Young-diagram inequalities for an SU(4) strip with four sites and two triangles per cell

For each n ∈ ℤ, the sites aₙ, bₙ, cₙ and dₙ have four states (colours), P swaps two sites, and

H = Σₙ [P(aₙ, bₙ) + P(aₙ, dₙ) + P(bₙ, cₙ) + P(cₙ, dₙ) + P(aₙ, cₙ) + P(cₙ, aₙ₊₁)].

Bound the ground-state energy per cell, e, in exact rationals.

Bounds and percentage ranges are rounded outwards (lower ends down, upper ends up). The gap and percentages come from the printed bounds.

Averaged over n, let x = ⟨P(aₙ, bₙ) + P(aₙ, dₙ) + P(bₙ, cₙ) + P(cₙ, dₙ)⟩/4, y = ⟨P(aₙ, cₙ)⟩ and z = ⟨P(cₙ, aₙ₊₁)⟩, so that e = 4x + y + z. A block here is two groups of sites, with one coupling inside each and one between them. The sum P(A) of all swaps in a group equals Σ(column − row) over the boxes of its Young diagram, which has at most four rows and is written by row lengths. The swaps across are P(A; B) = P(A ∪ B) − P(A) − P(B), and α⊗β → γ gives the diagrams of A, B and A ∪ B. A block's lowest level, averaged over its images under the lattice's symmetries, is a linear inequality on the means, and a linear program combines these.

Single bonds give x ≥ −1, y ≥ −1 and z ≥ −1, so e ≥ −4 − 1 − 1 = −6. Such blocks of three or four gain nothing in x, y and z alone.

Blocks of five sites:
- P(a₁, b₁, d₁, a₂; c₁) is least for [211]⊗[1] → [2111], at −5 + 2 = −3, so 2x + y + z ≥ −3 (the last optimum had −4).
Then e = 2x + (2x + y + z) ≥ −2 − 3 = −5. An optimal point is x = −1, y = −1, z = 0. Such blocks of six gain nothing in x, y and z alone.

All two-group blocks of up to six among seven consecutive sites (ordered a₁, b₁, c₁, d₁, a₂, …), with 13 unknowns, stay at −5.

From above, take products of antisymmetrized blocks. A swap is −1 inside one, and between blocks its mean is the chance of equal colours. Periods of 1, 2 and 3 cells were searched.
- Single sites, repeated every cell: give colour 1 to a₁, colour 2 to b₁, d₁ and colour 3 to c₁. Then x = 0, y = 0 and z = 0, so e ≤ 0.
- Pairs, repeated every cell: antisymmetrize a₁b₁ in colours {1, 2} and c₁d₁ in colours {3, 4}. Then x = (−2×1 + 2×0)/4 = −1/2, y = 0 and z = 0, so e ≤ −2.
- Up to four sites, repeated every cell: antisymmetrize a₁b₁c₁d₁ in a singlet. Then x = −1, y = −1 and z = 1/4, so e ≤ −19/4 = −4.75.

Numerically, weighted clusters of 8 sites certify e ≥ −4.889 (0.4 s for the best cluster tried), and a matrix-product state of bond dimension 32 certifies e ≤ −4.873 (6 s). The gap between the rational bounds −5 and −19/4 is 0.250, about 3.9% of the best upper bound's depth below the infinite-temperature energy of 1.5. By the numerical bounds, the rational lower bound's own error is 44 to 51% of that gap.

The matrix-product state has x = −0.9785, y = −0.9574 and z = −0.0018 (uncertified). Its excess over −5 is the sum of each inequality's slack times its multiplier:

inequality | slack | multiplier | product
x ≥ −1 | 0.0215 | 2 | 0.0430
2x + y + z ≥ −3 | 0.0838 | 1 | 0.0838

These products, from the rounded means, add up to 0.1268.

With coupling J on the z bonds, e = 4x + y + Jz. Other blocks then matter too:
- 2P(a₁, c₁; b₁) − P(a₁, c₁) is least for [11]⊗[1] → [111], at 2(−3 + 1) − (−1) = −3, tied with [2]⊗[1] → [21], so 4x − y ≥ −3.

J | optimal x, y, z | e ≥
0 to 4/3 | −1, −1, 0 | −5
4/3 to 4 | −5/6, −1/3, −1 | −11/3 − J